Free energy of the two-species Widom–Rowlinson gas on a two-dimensional net with coordination 4 and 5

The infinite net has sites A, B, C and D in each cell (x,y). The bonds are A–B, A–C, A–C(1,0), A–C(0,−1), A–D(1,−1), B–D, B–D(1,0), B–D(0,−1), C–D and their translates, where a bare letter means cell 0. Each site is empty (0, with n = 0) or holds a particle a or b (n = 1). cᵢⱼ is 1 for two particles of different species and otherwise 0. The Boltzmann weight has a factor (1 − cᵢⱼ) for each bond and (2/3)^nᵢ for each site. Z sums these weights on a box of N sites with free boundaries. Bound p = lim (ln Z)/N, which is −βf per site.

Bounds are rounded outwards (lower ones down, upper ones up). Gaps and percentages come from the printed numbers.

Give the states 0, a, b independent probabilities (3/5, 2/5, 0) on every site, which breaks no exclusion. By Gibbs–Bogoliubov, p is at least any state's entropy plus its mean log weight, here 0.6730 + (2/5) ln(2/3), so p ≥ 0.5108.

Order the sites by y, then x, then letter, and write the weight as a product of one factor W per site, which depends on that site and on a few earlier ones, its shield. Summing over the last site turns its W into a number R(shield), and so on backwards, so each site multiplies Z by between min R and max R. Moving a positive factor from some sites in one W to their translates in another leaves p unchanged, and can make R more even. Each site is numbered 0, and its shield 1, 2, … is the first k of its list, but always includes those before the semicolon, with which it interacts.
A: D(1,−1), C(0,−1); D(0,−1), A(−1,0), B(−1,0), D(2,−1), C(1,−1), C(−1,0)
B: A, D(0,−1); B(−1,0), A(−1,0), C(−1,0), D(1,−1), D(2,−1), C(1,−1)
C: A, A(−1,0); B, B(−1,0), C(−1,0), D(−1,0), D(1,−1), D(2,−1)
D: C, B, B(−1,0); C(−1,0), D(−1,0), C(−2,0), D(−2,0), A
Shield states are listed up to permuting the species. States that break an exclusion within the shield cannot occur, and are left out.

With nothing moved, only the sites that interact with site 0 matter.
A: W = (1 − c₀₁)(1 − c₀₂) · (2/3)^n₀, so R(00) = 1 + 2×2/3 = 7/3, R(0a) = R(a0) = R(aa) = 1 + 2/3 = 5/3, R(ab) = 1.
B: W = (1 − c₀₁)(1 − c₀₂) · (2/3)^n₀, so R(00) = 1 + 2×2/3 = 7/3, R(0a) = R(a0) = R(aa) = 1 + 2/3 = 5/3, R(ab) = 1.
C: W = (1 − c₀₁)(1 − c₀₂) · (2/3)^n₀, so R(00) = 1 + 2×2/3 = 7/3, R(0a) = R(a0) = R(aa) = 1 + 2/3 = 5/3, R(ab) = 1.
D: W = (1 − c₀₁)(1 − c₀₂)(1 − c₀₃) · (2/3)^n₀, so R(000) = 1 + 2×2/3 = 7/3, R(0ab) = R(a0b) = R(aab) = R(ab0) = R(aba) = R(abb) = 1, and otherwise R = 5/3.
Hence 1 × 1 × 1 × 1 ≤ e^(4p) ≤ 7/3 × 7/3 × 7/3 × 7/3, and 0.000 ≤ p ≤ 0.848.

At k = 2, move factors from 2 of A to 0 of C; 1 of A to 0 of D; 2 of B to 0 of D; 2 of C to 0 of A; 2 of D to 0 of B and 1 of D to 0 of C.
A: W = (1 − c₀₁)(1 − c₀₂) · (2/3)^(2n₀ − n₁) · (4/3)^n₂, so R(00) = 1 + 2×4/9 = 17/9, R(0a) = 4/3 + 16/27 = 52/27, R(a0) = 3/2 + 2/3 = 13/6, R(aa) = 2 + 8/9 = 26/9, R(ab) = 2.
B: W = (1 − c₀₁)(1 − c₀₂) · (2/3)^(n₀ − n₂) · (7/8)^n₀, so R(00) = 1 + 2×7/12 = 13/6, R(0a) = R(aa) = 3/2 + 7/8 = 19/8, R(a0) = 1 + 7/12 = 19/12, R(ab) = 3/2.
C: W = (1 − c₀₁)(1 − c₀₂) · (2/3)^(n₀ − n₂) · (3/4)^n₀ · (7/8)^n₀, so R(00) = 1 + 2×7/16 = 15/8, R(0a) = R(aa) = 3/2 + 21/32 = 69/32, R(a0) = 1 + 7/16 = 23/16, R(ab) = 3/2.
D: W = (1 − c₀₁)(1 − c₀₂)(1 − c₀₃) · (2/3)^(3n₀) · (8/7)^(n₁ + n₂), so R(000) = 1 + 2×8/27 = 43/27, R(00a) = 1 + 8/27 = 35/27, R(0ab) = R(a0b) = 8/7, R(aa0) = R(aaa) = 64/49 + 512/1323 = 320/189, R(aab) = R(ab0) = R(aba) = R(abb) = 64/49, and otherwise R = 40/27.
Hence 17/9 × 3/2 × 23/16 × 8/7 ≤ e^(4p) ≤ 26/9 × 19/8 × 69/32 × 320/189, and 0.384 ≤ p ≤ 0.806.

At k = 4, move factors from 1 of A to 0 of D; 2 of B to 0 of D; 1 of C to 0 of A; 2 of C to 0 of A; 3 of D to 0 of B; 1,2 of C to 0,4 of A and 1,2 of D to 0,3 of C.
A: With the exclusion already obeyed on 2–3 and 3–4, W = (1 − c₀₁)(1 − c₀₂) · (2/3)^(c₀₄ + 2n₀) · (4/3)^(−n₀ + n₀n₄ + n₁). The 26 sums run from R(0a0b) = 1 + 8/27 = 35/27 to R(a00a) = 4/3 + 16/27 = 52/27.
B: With the exclusion already obeyed on 2–4 and 3–4, W = (1 − c₀₁)(1 − c₀₂) · (2/3)^(n₀ − n₂) · (3/4)^n₀, so R(0000) = R(000a) = R(00a0) = R(00aa) = 1 + 2×1/2 = 2, R(0a00) = R(0a0a) = R(0aa0) = R(0aaa) = R(0ab0) = R(aa00) = R(aa0a) = R(aaa0) = R(aaaa) = R(aab0) = 3/2 + 3/4 = 9/4, and otherwise R = 3/2.
C: With the exclusion already obeyed on 1–3 and 2–4, W = (1 − c₀₁)(1 − c₀₂) · (2/3)^(−c₁₂ + n₀ − n₂) · (4/3)^(−c₀₃ + n₁ − n₁n₂), so R(0000) = R(000a) = 1 + 2×2/3 = 7/3, R(00a0) = R(00aa) = R(00ab) = 1 + 2/3 + 1/2 = 13/6, R(0ab0) = R(0aba) = R(ab00) = R(ab0b) = R(aba0) = R(abab) = 3/2 + 3/4 = 9/4, R(a000) = R(a00a) = R(a00b) = R(a0a0) = R(a0aa) = R(a0ab) = 4/3 + 8/9 = 20/9, and otherwise R = 5/2.
D: W = (1 − c₀₁)(1 − c₀₂)(1 − c₀₃) · (2/3)^(2n₀) · (3/4)^(−c₁₂ + n₀ − n₃). The 41 sums run from R(0a00) = 1 + 1/3 = 4/3 to R(00a0) = 4/3 + 4/9 = 16/9.
Hence 35/27 × 3/2 × 13/6 × 4/3 ≤ e^(4p) ≤ 52/27 × 9/4 × 5/2 × 16/9, and 0.431 ≤ p ≤ 0.740.

Next, arbitrary moved factors are optimized for each side separately, the lower one by a local search. The upper bound is then the Markov entropy decomposition, which replaces the entropy per site by that of a site given its shield. Gaps are relative to Δ ≈ 0.592, the midpoint of the best bounds.
k | shield states | p ≥ | p ≤ | gap/Δ | time
2 | 29 | 0.549 | 0.694 | 24% | 0.3 s
3 | 50 | 0.559 | 0.647 | 15% | 0.3 s
4 | 118 | 0.570 | 0.607 | 6.3% | 0.4 s
5 | 264 | 0.581 | 0.602 | 3.5% | 0.7 s
6 | 689 | 0.584 | 0.600 | 2.7% | 2 s
7 | 1,717 | 0.5875 | 0.5970 | 1.6% | 6 s
8 | 4,084 | 0.5895 | 0.5945 | 0.84% | 17 s

The Bethe approximation, 0.5872, lies 0.39% of Δ below the best lower bound. At k = 5, the upper bound is 0.848 with nothing moved, 0.694 with one-site factors, 0.609 with pairs and 0.602 with triples, as with all factors.

The local distribution that attains the k = 8 upper bound has, uncertified, ⟨nᵢ⟩ = 0.357, against 0.400 in the product state. With the weight (2/3)^(nᵢ) changed to w^(nᵢ), the bounds on p are these.
w | product state ≥ | k = 5 ≥ | k = 5 ≤
1/3 | 0.255 | 0.3798 | 0.3855
1/2 | 0.346 | 0.490 | 0.503
3/5 | 0.470 | 0.546 | 0.564
2/3 | 0.510 | 0.581 | 0.602
3/4 | 0.559 | 0.621 | 0.646
4/5 | 0.587 | 0.643 | 0.672
7/8 | 0.628 | 0.676 | 0.708